Testing a trial state with one node for a Morse-like well

(a) A particle on the line has H = −d²/dx² + V with V = (1/2)e^(−3x) − (1/4)e^(−2x) − 6e^(−x) (ħ²/2m = 1). E₀ < E₁ < … are its levels. Put y = e^(−x) > 0, so that y′ = −y and V = y³/2 − y²/4 − 6y. The state ψ = (y − 4/3)φ with φ = y³ e^(−2y) has as many nodes as the eigenfunction of E₁, and mean energy C. Prove or refute the claim E₁ ≤ C.
(b) As in (a), with V = e^(−3x) − (1/4)e^(−2x) − 6e^(−x) (which becomes y³ − y²/4 − 6y), ψ = (y − 3/4)φ and φ = y² e^(−2y).
(c) As in (a), with V = 2e^(−3x) − (1/4)e^(−2x) − 6e^(−x) (which becomes 2y³ − y²/4 − 6y), ψ = (y − 1/2)φ and φ = y² e^(−3y).

Bounds are rounded outwards (lower ones down, upper ones up), and C is rounded towards E₁. Gaps and percentages come from the rounded numbers as printed.

(a) The variational principle covers the trial state only if it is orthogonal to the exact lowest state. Here ψ′/φ = 2y² − 20y/3 + 4. Averaging over the normalized φ², ⟨yⁿ⁺¹⟩/⟨yⁿ⟩ = (n + 6)/4, so ⟨y⟩ = 3/2, ⟨y²⟩ = 21/8, ⟨y³⟩ = 21/4, ⟨y⁴⟩ = 189/16 and ⟨y⁵⟩ = 945/32. Then
  norm = ⟨y² − 8y/3 + 16/9⟩ = 21/8 − 4 + 16/9 = 29/72
  kinetic = ⟨4y⁴ − 80y³/3 + 544y²/9 − 160y/3 + 16⟩ = 189/4 − 140 + 476/3 − 80 + 16 = 23/12
  potential = ⟨y⁵/2 − 19y⁴/12 − 40y³/9 + 140y²/9 − 32y/3⟩ = 945/64 − 1197/64 − 70/3 + 245/6 − 16 = −39/16
so C = (23/12 − 39/16)/(29/72) = −75/58 > −1.30.

The Morse potential V₀ = 16y²/9 − 8y has levels eₙ = −(5/2 − n)² for n < 5/2, and a continuum from 0. Since
  V − V₀ + 1/6 = y³/2 − 73y²/36 + 2y + 1/6 = (1/2)y(y − 21/10)² + (13/180)(y − 3/2)² + 7y/600 + 1/240 ≥ 0
min–max gives E₁ ≥ −9/4 − 1/6 = −29/12.

A second Ritz value is always an upper bound. Take φ = y^(3/2) e^(−3y/2) and the orthogonal χ = (y − 1)φ. Matrix elements are taken as (g, Hh) = ∫(g′h′ + Vgh). Averaging over the normalized φ², ⟨yⁿ⁺¹⟩/⟨yⁿ⟩ = (n + 3)/3, so ⟨y⟩ = 1, ⟨y²⟩ = 4/3, ⟨y³⟩ = 20/9, ⟨y⁴⟩ = 40/9 and ⟨y⁵⟩ = 280/27. Then
  (φ, Hφ) = ⟨y³/2 + 2y² − 21y/2 + 9/4⟩ = 10/9 + 8/3 − 21/2 + 9/4 = −161/36
  (φ, Hχ) = ⟨y⁴/2 + 3y³/2 − 14y² + 57y/4 − 9/4⟩ = 20/9 + 10/3 − 56/3 + 57/4 − 9/4 = −10/9
  (χ, Hχ) = ⟨y⁵/2 + y⁴ − 17y³ + 129y²/4 − 18y + 9/4⟩ = 140/27 + 40/9 − 340/9 + 43 − 18 + 9/4 = −97/108
  ‖χ‖² = ⟨y² − 2y + 1⟩ = 4/3 − 2 + 1 = 1/3
The Ritz values solve (E + 161/36)(E + 97/36) = 100/27, so E₀ ≤ −43/12 − √((8/9)² + 100/27) = −43/12 − 2√91/9 < −5.70 and E₁ ≤ −43/12 + √((8/9)² + 100/27) = 2√91/9 − 43/12 < −1.46. That is less than C, so the claim is true here.

So −2.42 ≤ E₁ ≤ −1.46, a gap of 23% of the spacing E₁ − E₀ (4.23). Numerically (uncertified) E₁ ≈ −1.510. On the same scale the lower bound misses it by 22%, and the upper by 1.2%.

(b) Here ψ′/φ = 2y² − 9y/2 + 3/2. Averaging over the normalized φ², ⟨yⁿ⁺¹⟩/⟨yⁿ⟩ = (n + 4)/4, so ⟨y⟩ = 1, ⟨y²⟩ = 5/4, ⟨y³⟩ = 15/8, ⟨y⁴⟩ = 105/32 and ⟨y⁵⟩ = 105/16. Then
  norm = ⟨y² − 3y/2 + 9/16⟩ = 5/4 − 3/2 + 9/16 = 5/16
  kinetic = ⟨4y⁴ − 18y³ + 105y²/4 − 27y/2 + 9/4⟩ = 105/8 − 135/4 + 525/16 − 27/2 + 9/4 = 15/16
  potential = ⟨y⁵ − 7y⁴/4 − 81y³/16 + 567y²/64 − 27y/8⟩ = 105/16 − 735/128 − 1215/128 + 2835/256 − 27/8 = −249/256
so C = (15/16 − 249/256)/(5/16) = −9/80 > −0.113.

The Morse potential V₀ = 25y²/9 − 25y/3 has levels eₙ = −(2 − n)² for n < 2, and a continuum from 0. Since
  V − V₀ = y³ − 109y²/36 + 7y/3 = y(y − 109/72)² + 215y/5184 ≥ 0
min–max gives E₁ ≥ −1.

Take φ = y e^(−2y) and the orthogonal χ = (y − 1/2)φ. Averaging over the normalized φ², ⟨yⁿ⁺¹⟩/⟨yⁿ⟩ = (n + 2)/4, so ⟨y⟩ = 1/2, ⟨y²⟩ = 3/8, ⟨y³⟩ = 3/8, ⟨y⁴⟩ = 15/32 and ⟨y⁵⟩ = 45/64. Then
  (φ, Hφ) = ⟨y³ + 15y²/4 − 10y + 1⟩ = 3/8 + 45/32 − 5 + 1 = −71/32
  (φ, Hχ) = ⟨y⁴ + 13y³/4 − 111y²/8 + 7y − 1/2⟩ = 15/32 + 39/32 − 333/64 + 7/2 − 1/2 = −33/64
  (χ, Hχ) = ⟨y⁵ + 11y⁴/4 − 35y³/2 + 271y²/16 − 9y/2 + 1/4⟩ = 45/64 + 165/128 − 105/16 + 813/128 − 9/4 + 1/4 = −7/32
  ‖χ‖² = ⟨y² − y + 1/4⟩ = 3/8 − 1/2 + 1/4 = 1/8
The Ritz values solve (E + 71/32)(E + 7/4) = 1089/512, so E₀ ≤ −127/64 − √((15/64)² + 1089/512) < −3.461 and E₁ ≤ −127/64 + √((15/64)² + 1089/512) < −0.507. That is less than C, so the claim is true here.

So −1.000 ≤ E₁ ≤ −0.507, a gap of 17% of the spacing E₁ − E₀ (2.97). Numerically (uncertified) E₁ ≈ −0.5355. On the same scale the lower bound misses it by 16%, and the upper by 0.96%.

(c) Here ψ′/φ = 3y² − 9y/2 + 1. Averaging over the normalized φ², ⟨yⁿ⁺¹⟩/⟨yⁿ⟩ = (n + 4)/6, so ⟨y⟩ = 2/3, ⟨y²⟩ = 5/9, ⟨y³⟩ = 5/9, ⟨y⁴⟩ = 35/54 and ⟨y⁵⟩ = 70/81. Then
  norm = ⟨y² − y + 1/4⟩ = 5/9 − 2/3 + 1/4 = 5/36
  kinetic = ⟨9y⁴ − 27y³ + 105y²/4 − 9y + 1⟩ = 35/6 − 15 + 175/12 − 6 + 1 = 5/12
  potential = ⟨2y⁵ − 9y⁴/4 − 21y³/4 + 95y²/16 − 3y/2⟩ = 140/81 − 35/24 − 35/12 + 475/144 − 1 = −451/1296
so C = (5/12 − 451/1296)/(5/36) = 89/180 > 0.494.

The Morse potential V₀ = 4y² − 25y/3 has levels eₙ = −(19/12 − n)² for n < 19/12, and a continuum from 0. Since
  V − V₀ = 2y³ − 17y²/4 + 7y/3 = 2y(y − 17/16)² + 29y/384 ≥ 0
min–max gives E₁ ≥ −49/144.

Take φ = y^(1/3) e^(−2y) and the orthogonal χ = (y − 1/6)φ. Averaging over the normalized φ², ⟨yⁿ⁺¹⟩/⟨yⁿ⟩ = (3n + 2)/12, so ⟨y⟩ = 1/6, ⟨y²⟩ = 5/72, ⟨y³⟩ = 5/108, ⟨y⁴⟩ = 55/1296 and ⟨y⁵⟩ = 385/7776. Then
  (φ, Hφ) = ⟨2y³ + 15y²/4 − 22y/3 + 1/9⟩ = 5/54 + 25/96 − 11/9 + 1/9 = −655/864
  (φ, Hχ) = ⟨2y⁴ + 41y³/12 − 239y²/24 + 5y/3 − 1/54⟩ = 55/648 + 205/1296 − 1195/1728 + 5/18 − 1/54 = −109/576
  (χ, Hχ) = ⟨2y⁵ + 37y⁴/12 − 451y³/36 + 719y²/144 − 19y/54 + 1/324⟩ = 385/3888 + 2035/15552 − 2255/3888 + 3595/10368 − 19/324 + 1/324 = −611/10368
  ‖χ‖² = ⟨y² − y/3 + 1/36⟩ = 5/72 − 1/18 + 1/36 = 1/24
The Ritz values solve (E + 655/864)(E + 611/432) = 11881/13824, so E₀ ≤ −1877/1728 − √((21/64)² + 11881/13824) < −2.069 and E₁ ≤ −1877/1728 + √((21/64)² + 11881/13824) < −0.102. That is less than C, so the claim is true here.

So −0.341 ≤ E₁ ≤ −0.102, a gap of 12% of the spacing E₁ − E₀ (2.00). Numerically (uncertified) E₁ ≈ −0.1147. On the same scale the lower bound misses it by 11%, and the upper by 0.64%.